Squares of differential operators for a position-dependent mass

(a) On the line, with p = −i d/dx, let H = 2px²p + p² + x⁴ + 3x². Enclose E₀, the infimum of ⟨H⟩.
(b) As in (a), with H = 2px²p + p² + 3x⁴ + 3x².
(c) As in (a), with H = 2px²p + p² + 6x⁴ + 3x².

Bounds are rounded outwards (lower ones down, upper ones up). Gaps and percentages come from the rounded numbers as printed.

(a) H is real, so take ψ real. Products are reduced by parts: ∫fψψ′ = −½∫f′ψ².

The squares
  ‖x²ψ − (1/2)ψ‖² = ⟨x⁴ − x² + 1/4⟩
  2‖xψ′‖² = ⟨2px²p⟩
  ‖ψ′ + 2xψ‖² = ⟨p² + 4x² − 2⟩
add up to ⟨H − 7/4⟩, so E₀ ≥ 7/4 = 1.75.

Mixing xψ′ into the squares does better:
  ‖x²ψ + (11/8)xψ′ + (1/2)ψ‖² = ⟨(121/64)px²p + x⁴ − (25/8)x² − 7/16⟩
  (7/64)‖xψ′ + (4/7)ψ‖² = ⟨(7/64)px²p − 3/112⟩
  ‖ψ′ + (39/16)xψ‖² = ⟨p² + (1521/256)x² − 39/16⟩
  (47/256)‖xψ‖² = ⟨(47/256)x²⟩
These add up to ⟨H − 325/112⟩, so E₀ ≥ 325/112 > 2.90.

The state e^(−x²) has ⟨px²p⟩ = 3/4, ⟨p²⟩ = 1, ⟨x⁴⟩ = 3/16 and ⟨x²⟩ = 1/4, so E₀ ≤ 3/2 + 1 + 3/16 + 3/4 = 55/16 < 3.44.

So 2.90 ≤ E₀ ≤ 3.44, a gap of 23% of the height above the least value of H's Weyl symbol (2.31). Numerically (uncertified) E₀ ≈ 3.306. On the same scale the lower bounds 1.75 and 2.90 miss it by 67% and 18%, and the upper by 5.8%.

(b) The squares
  3‖x²ψ − (1/6)ψ‖² = ⟨3x⁴ − x² + 1/12⟩
  2‖xψ′‖² = ⟨2px²p⟩
  ‖ψ′ + 2xψ‖² = ⟨p² + 4x² − 2⟩
add up to ⟨H − 23/12⟩, so E₀ ≥ 23/12 > 1.91.

Mixing xψ′ into the squares does better:
  3‖x²ψ + (29/36)xψ′ + (1/4)ψ‖² = ⟨(841/432)px²p + 3x⁴ − (23/4)x² − 5/12⟩
  (23/432)‖xψ′ + (27/23)ψ‖² = ⟨(23/432)px²p + 1/92⟩
  ‖ψ′ + (35/12)xψ‖² = ⟨p² + (1225/144)x² − 35/12⟩
  (35/144)‖xψ‖² = ⟨(35/144)x²⟩
These add up to ⟨H − 917/276⟩, so E₀ ≥ 917/276 > 3.32.

The state e^(−3x²/2) has ⟨px²p⟩ = 3/4, ⟨p²⟩ = 3/2, ⟨x⁴⟩ = 1/12 and ⟨x²⟩ = 1/6, so E₀ ≤ 3/2 + 3/2 + 1/4 + 1/2 = 15/4 = 3.75.

So 3.32 ≤ E₀ ≤ 3.75, a gap of 16% of the height above the least value of H's Weyl symbol (2.63). Numerically (uncertified) E₀ ≈ 3.628. On the same scale the lower bounds 1.91 and 3.32 miss it by 65% and 12%, and the upper by 4.6%.

(c) The squares
  6‖x²ψ − (2/9)ψ‖² = ⟨6x⁴ − (8/3)x² + 8/27⟩
  2‖xψ′‖² = ⟨2px²p⟩
  ‖ψ′ + (7/3)xψ‖² = ⟨p² + (49/9)x² − 7/3⟩
  (2/9)‖xψ‖² = ⟨(2/9)x²⟩
add up to ⟨H − 55/27⟩, so E₀ ≥ 55/27 > 2.037.

Mixing xψ′ into the squares does better:
  6‖x²ψ + (5/9)xψ′ + (5/36)ψ‖² = ⟨(50/27)px²p + 6x⁴ − (25/3)x² − 25/72⟩
  (4/27)‖xψ′ + (1/4)ψ‖² = ⟨(4/27)px²p − 1/36⟩
  ‖ψ′ + (10/3)xψ‖² = ⟨p² + (100/9)x² − 10/3⟩
  (2/9)‖xψ‖² = ⟨(2/9)x²⟩
These add up to ⟨H − 89/24⟩, so E₀ ≥ 89/24 > 3.708.

The state e^(−3x²/2) has ⟨px²p⟩ = 3/4, ⟨p²⟩ = 3/2, ⟨x⁴⟩ = 1/12 and ⟨x²⟩ = 1/6, so E₀ ≤ 3/2 + 3/2 + 1/2 + 1/2 = 4.

So 3.708 ≤ E₀ ≤ 4.000, a gap of 9.9% of the height above the least value of H's Weyl symbol (2.95). Numerically (uncertified) E₀ ≈ 3.9465. On the same scale the lower bounds 2.037 and 3.708 miss it by 65% and 8.1%, and the upper by 1.8%.